Ground-state bootstrap of an anharmonic well in a magnetic field

A spinless particle of unit mass and charge moves in ℝ², with ħ = 1, in a uniform field B = 4 across the plane. H = ½(p − A)² + V, with A = ½B(−y, x) and
  V = 0.25(x² − 1)² + 0.5(y − x²/4)².
Bound the ground energy E₀ on both sides.

Bounds, including those on trial energies, are rounded outwards (lower ones down, upper ones up). Widths, growth factors and percentages come from the printed numbers, and keep two significant digits.

Expanded,
  H = 0.5p_x² + 0.5p_y² − 2xp_y + 2yp_x + 0.28125x⁴ − 0.25x²y + 1.5x² + 2.5y² + 0.25.
Means are averaged over the symmetry x → −x with complex conjugation. The equations of motion are
  i[H, x] = p_x + 2y
  i[H, y] = p_y − 2x
  i[H, p_x] = 2p_y − 1.125x³ + 0.5xy − 3x
  i[H, p_y] = −2p_x + 0.25x² − 5y
and stationarity gives
  O = x: ⟨p_x⟩ + 2⟨y⟩ = 0
  O = p_y: −2⟨p_x⟩ + 0.25⟨x²⟩ − 5⟨y⟩ = 0
  O = xy: ⟨xp_y⟩ + ⟨yp_x⟩ − 2⟨x²⟩ + 2⟨y²⟩ = 0
  O = xp_x: ⟨p_x²⟩ + 2⟨xp_y⟩ + 2⟨yp_x⟩ − 1.125⟨x⁴⟩ + 0.5⟨x²y⟩ − 3⟨x²⟩ = 0
  O = yp_y: ⟨p_y²⟩ − 2⟨xp_y⟩ − 2⟨yp_x⟩ + 0.25⟨x²y⟩ − 5⟨y²⟩ = 0
No operator lowers the ground energy, so ⟨O†[H, O]⟩ ≥ 0:
  O = x − iy: −⟨xp_y⟩ + ⟨yp_x⟩ + 2⟨x²⟩ + 2⟨y²⟩ + 1 ≥ 0
  O = p_x + ip_y: (−32⟨p_x²⟩ − 32⟨p_y²⟩ + 18⟨x³p_y⟩ + 4⟨x²p_x⟩ − 8⟨xyp_y⟩ + 48⟨xp_y⟩ − 80⟨yp_x⟩ + 27⟨x²⟩ − 4⟨y⟩ + 64)/16 ≥ 0
  O = p_x − ip_y: (32⟨p_x²⟩ + 32⟨p_y²⟩ − 18⟨x³p_y⟩ − 4⟨x²p_x⟩ + 8⟨xyp_y⟩ − 48⟨xp_y⟩ + 80⟨yp_x⟩ + 27⟨x²⟩ − 4⟨y⟩ + 64)/16 ≥ 0
  O = p_x − ix: (−16⟨p_x²⟩ + 32⟨xp_y⟩ − 32⟨yp_x⟩ − 18⟨x⁴⟩ + 8⟨x²y⟩ − 21⟨x²⟩ − 4⟨y⟩ + 32)/16 ≥ 0
  O = p_y − iy: −⟨p_y²⟩ + 2⟨xp_y⟩ − 2⟨yp_x⟩ + 0.25⟨x²y⟩ − 5⟨y²⟩ + 3 ≥ 0
Products of x and p are Weyl-ordered.

The lowest Landau level and V ≥ 0 give E₀ ≥ 2. With mixed moments, H equals 2.06 + v†Gv, where the positive pivots of G's Gaussian elimination show that it is a sum of squares:
  v = (ip_y, p_x, y, x², ix, 1), G = [0.5, 0.4807, 1.098, −0.0341, −1, 0; 0.4807, 0.5, 1, 0, −0.98, 0; 1.098, 1, 2.5, −0.125, −2.168, 0; −0.0341, 0, −0.125, 0.28125, 0.0521, −0.2551; −1, −0.98, −2.168, 0.0521, 2.0102, 0; 0, 0, 0, −0.2551, 0, 0.268], pivots ≈ 0.50, 0.038, 0.0071, 0.25, 0.0010, 0.0077
So E₀ ≥ 2.06.

By themselves, squares O†O with O above weight 2 add nothing, since their leading terms can't cancel. They count in the rows that impose both ⟨O†O⟩ ≥ 0 and ⟨O†[H, O]⟩ ≥ 0. The weights are 1 for x and 2 for y and each momentum. The table has the least and greatest ⟨H⟩ that the constraints allow, for all O up to a weight, from exactly checked semidefinite duals. The width between them is relative to E₀ − min V ≈ 2.25.

constraints | free moments | lower | upper | width | seconds
squares only | 11 | 2.06 | none | — | 0.009
both, weight 2 | 5 | 2.06 | 2.277 | 0.096 | 0.02
both, weight 3 | 11 | 2.229 | 2.275 | 0.020 | 0.03
both, weight 4 | 19 | 2.24634 | 2.260 | 0.0061 | 0.09
both, weight 5 | 34 | 2.246686 | 2.2518 | 0.0023 | 0.3
both, weight 6 | 46 | 2.24671212 | 2.24671266 | 2.4×10⁻⁷ | 1

A trial state with 46 oscillator states a mode gives E₀ ≤ 2.24671220. With constraints left out at weight 4, each bound's distance from the opposite end of the best interval, [2.24671212, 2.24671220], grows by the factor in brackets:

restriction | lower | upper
momenta appear in no product | 2.177 (×190) | 2.277 (×2.3)
no product of two momenta | 2.2426 (×11) | 2.264 (×1.3)
no O above weight 2 mixes variables | 2.225 (×58) | 2.268 (×1.6)
⟨O†[H, O]⟩ ≥ 0 only to weight 3, stationarity kept | 2.229 (×48) | 2.275 (×2.1)
⟨O†O⟩ only to weight 3 | 2.2394 (×20) | 2.264 (×1.3)

With ⟨H⟩ at most the trial state's energy, the constraints bound other means, beside uncertified values.

mean of | certified at weight 4 | an optimum with squares only
L = xp_y − yp_x | [0.421, 0.460] | 1.48
x² + y² | [0.678, 0.697] | 1.22
y | [0.1218, 0.1255] | 0.25
x² − y² | [0.296, 0.308] | 0.82
(x² + y²)² | [0.942, 0.979] | not fixed

The trial states (x + iy)ᵐ exp(−(x² + y²)/4v) have energies
  m = 0: 0.25/v + 0.25 + 4v + 0.84375v² ≤ 2.301 at v = 0.24
  m = 1: 0.5/v − 1.75 + 8v + 2.53125v² ≤ 2.398 at v = 0.23
At B = 0, weight 4 and a trial state put the ground energy in [0.910356, 0.910371], so the diamagnetic shift is in [1.3363411, 1.3363562]. Keeping the zero-field state adds B²⟨x² + y²⟩/8 ≈ 2.37, which is 77% above the shift's upper bound. In other fields, at weight 4:

B | E₀ | ⟨xp_y − yp_x⟩
2 | [1.3694, 1.3710] | [0.0960, 0.1047]
6 | [3.196, 3.214] | [0.84, 1.70]
8 | [4.160, 4.191] | [1.4, 2.8]